A bulk donor with Rashba coupling

In effective atomic units, H = ½p² + 0.2(σ_xp_y − σ_yp_x) − 1/r, with Pauli matrices σ. Enclose E, the lowest level with J_z = L_z + σ_z/2 = 1/2 and odd parity in z, in the 3D continuum.

Bounds are rounded outwards (lower ones down, upper ones up). Gaps and percentages come from the printed numbers.

Without the attraction, H₀ has the lowest band ½p² − √((0.2p_y)² + (0.2p_x)²). Its minimum is at |p| = 0.2, where the energy is E₀ = −0.2²/2 = −0.02.

Absorbing the coupling into a matrix gauge field costs at most (0.04 + 0.04)/2, so the diamagnetic inequality in z > 0 gives E ≥ −0.125 − 0.04 = −0.165. Giving 0.355p² to the attraction puts its lowest level in this sector, n = 2, at −0.125/0.71. Then the band of H₀ − 0.355p² starts at −0.2²/0.58 = −2/29. Together, E ≥ −0.2451. From above, the trial function r e^(−λr) with nℓ, m, spin = 2p, 0, ↑ has ⟨H⟩ = 0.5λ² − 0.5λ, and λ = 0.5 gives E ≤ −0.125.

To prove E ≥ ε, show that H − ε has no negative eigenvalue. For a share t of the kinetic energy, write H − ε = [t(p² + λ²)/2 − 1/r] + W. The bracket is diagonal in the Sturmians, which are Coulomb functions with the common exponent λ and ⟨1/r⟩ = 1. Its entries are tλn − 1, with n = radial nodes + ℓ + 1, so only the first few are negative. If W ≥ 0, then W ≥ WP(PWP)⁻¹PW for any projector P (Aronszajn), and with P on a few Sturmians that leaves a finite matrix. For one function φ, with w = ⟨s, Wφ⟩ on each Sturmian s, the determinant changes sign, so that one negative eigenvalue is lifted, if ⟨φ, Wφ⟩ + Σw²/(tλn − 1) < 0. Sturmians left out of a table have w = 0.

Take t = 0.67, λ = 0.6 and ε = −0.182. Then the band of H₀ − 0.335p² starts at −0.2²/0.66 = −2/33. That is at least ε + tλ²/2 = −0.0614, so W ≥ 0. For the single Sturmian φ with nℓ, m, spin = 2p, 0, ↑,
  Wφ = [0.396/r + 0.002 + 0.2(σ_xp_y − σ_yp_x)]φ.
The table has each operator's element between s and φ at λ = 1. By scaling, w is their sum with the weights 0.002/0.6 ≈ 0.0033333 and 0.2, plus 0.396 for s = φ.
s (nℓ, m, spin) | overlap | σ_xp_y − σ_yp_x | w | tλn − 1 | w²/(tλn − 1)
2p, 0, ↑ | 2 | 0 | 0.4027 | −0.196 | −0.8274
3p, 0, ↑ | −1 | 0 | −0.003333 | 0.206 | 5.4e-5
3d, 1, ↓ | 0 | −√2 | −0.2828 | 0.206 | 0.3882
The last column and ⟨φ, Wφ⟩ = 0.4027 add up to −0.036 < 0. That lifts the bracket's only negative entry, so E ≥ −0.182.

A mixture φ = Σ c·s does better, at t = 0.49, λ = 0.7 and ε = −0.161. Then the band of H₀ − 0.245p² starts at −0.2²/1.02 = −2/51. That covers ε + tλ²/2 = −0.04095. With ⟨X⟩ for ⟨s, Xφ⟩ at λ = 0.7,
  w = ⟨s, Wφ⟩ = 0.357·n·c − 0.084⟨1⟩ + 0.2⟨σ_xp_y − σ_yp_x⟩.
s (nℓ, m, spin) | c | ⟨1⟩ | ⟨σ_xp_y − σ_yp_x⟩ | w | tλn − 1 | w²/(tλn − 1)
2p, 0, ↑ | 20 | 62.857 | −12.728 | 6.4544 | −0.314 | −132.67
3p, 0, ↑ | −4 | −45.7143 | 3.46410 | 0.24882 | 0.029 | 2.1349
3d, 1, ↓ | 9 | 42.07070 | −30.96755 | −0.088449 | 0.029 | 0.270
4p, 0, ↑ | 0 | 9.03508 | 4.02492 | 0.046037 | 0.372 | 0.00570
4d, 1, ↓ | −2 | −27.1753 | 6.92820 | 0.81237 | 0.372 | 1.7740
4f, 0, ↑ | 2 | 11.4286 | −12.0748 | −0.51896 | 0.372 | 0.724
5p, 0, ↑ | 0 | 0 | −1.5492 | −0.30984 | 0.715 | 0.134
5d, 1, ↓ | 0 | 5.3452 | 0.58554 | −0.33189 | 0.715 | 0.154
5f, 0, ↑ | 0 | −4.0406 | 3.0984 | 0.95909 | 0.715 | 1.2865
5g, 1, ↓ | 0 | 0 | −4.7809 | −0.95618 | 0.715 | 1.2787
Here Σ cw = 124.6 and the last column sums to −124.9. Their total is negative, so E ≥ −0.161.

Now P takes all Sturmians with n ≤ N. The upper bound is Rayleigh–Ritz's in the same shells, with its own λ, and both are checked in interval arithmetic.
N | functions | λ | t | lower | upper | gap/binding | seconds, given λ
2 | 1 | 0.6 | 0.67 | −0.182 | −0.125 | 0.41 | 0.007
3 | 3 | 0.55 | 0.66 | −0.1618 | −0.1562 | 0.040 | 0.007
4 | 6 | 0.55 | 0.66 | −0.15943 | −0.15890 | 0.0038 | 0.008
6 | 15 | 0.55 | 0.66 | −0.15925264 | −0.1592502 | 1.8e-5 | 0.008
8 | 28 | 0.55 | 0.66 | −0.1592520059 | −0.1592519981 | 5.6e-8 | 0.009
The binding energy obeys 0.1392519981 ≤ E₀ − E ≤ 0.1392520059, and relative gaps use its lower end. The earlier lower bounds fall short of the best upper one by 4.1% (diamagnetic inequality), 62% (shared kinetic energy), 16% (one-function projection) and 1.3% (mixture).

Perturbation theory from −1/8 adds −0.04 (ℓ = 2) at second order. Its total, −0.16500, is below the best lower bound by 4.1% of the binding energy.

Keeping only the lowest angular momenta, at N = 6 and the same λ, with t searched afresh:
max ℓ | its weight in ψ at N = 8 (uncertified) | lower | upper
1 | 0.7482 | −0.183 | −0.125
2 | 0.2321 | −0.1616 | −0.1565
3 | 0.0178 | −0.15941 | −0.15895
4 | 0.0017 | −0.1592609 | −0.159233

The best Ritz function's moments (uncertified), with the first trial's in brackets, are ⟨1/r⟩ ≈ 0.257 (0.250), ⟨r⟩ ≈ 4.83 (5.00), ⟨σ_xp_y − σ_yp_x⟩ ≈ −0.306 (0) and ⟨σ_z⟩ ≈ 0.532 (1.00).

Other levels, bounded the same way:
sector | level | lower | upper | level − E ≥ | ≤
J_z = 1/2, even in z | 1 | −0.53859 | −0.53856 | −0.37934 | −0.37930
J_z = 3/2, even in z | 1 | −0.18183 | −0.18182 | −0.02258 | −0.02256
J_z = 5/2, even in z | 1 | −0.11220 | −0.11219 | 0.04705 | 0.04707

Varying a factor on the coupling:
factor | E₀ | binding at least | at most
0.3 | −0.0018 | 0.12672 | 0.12673
0.7 | −0.0098 | 0.13308 | 0.13309
1 | −0.02 | 0.13925 | 0.13926
1.4 | −0.0392 | 0.14777 | 0.14778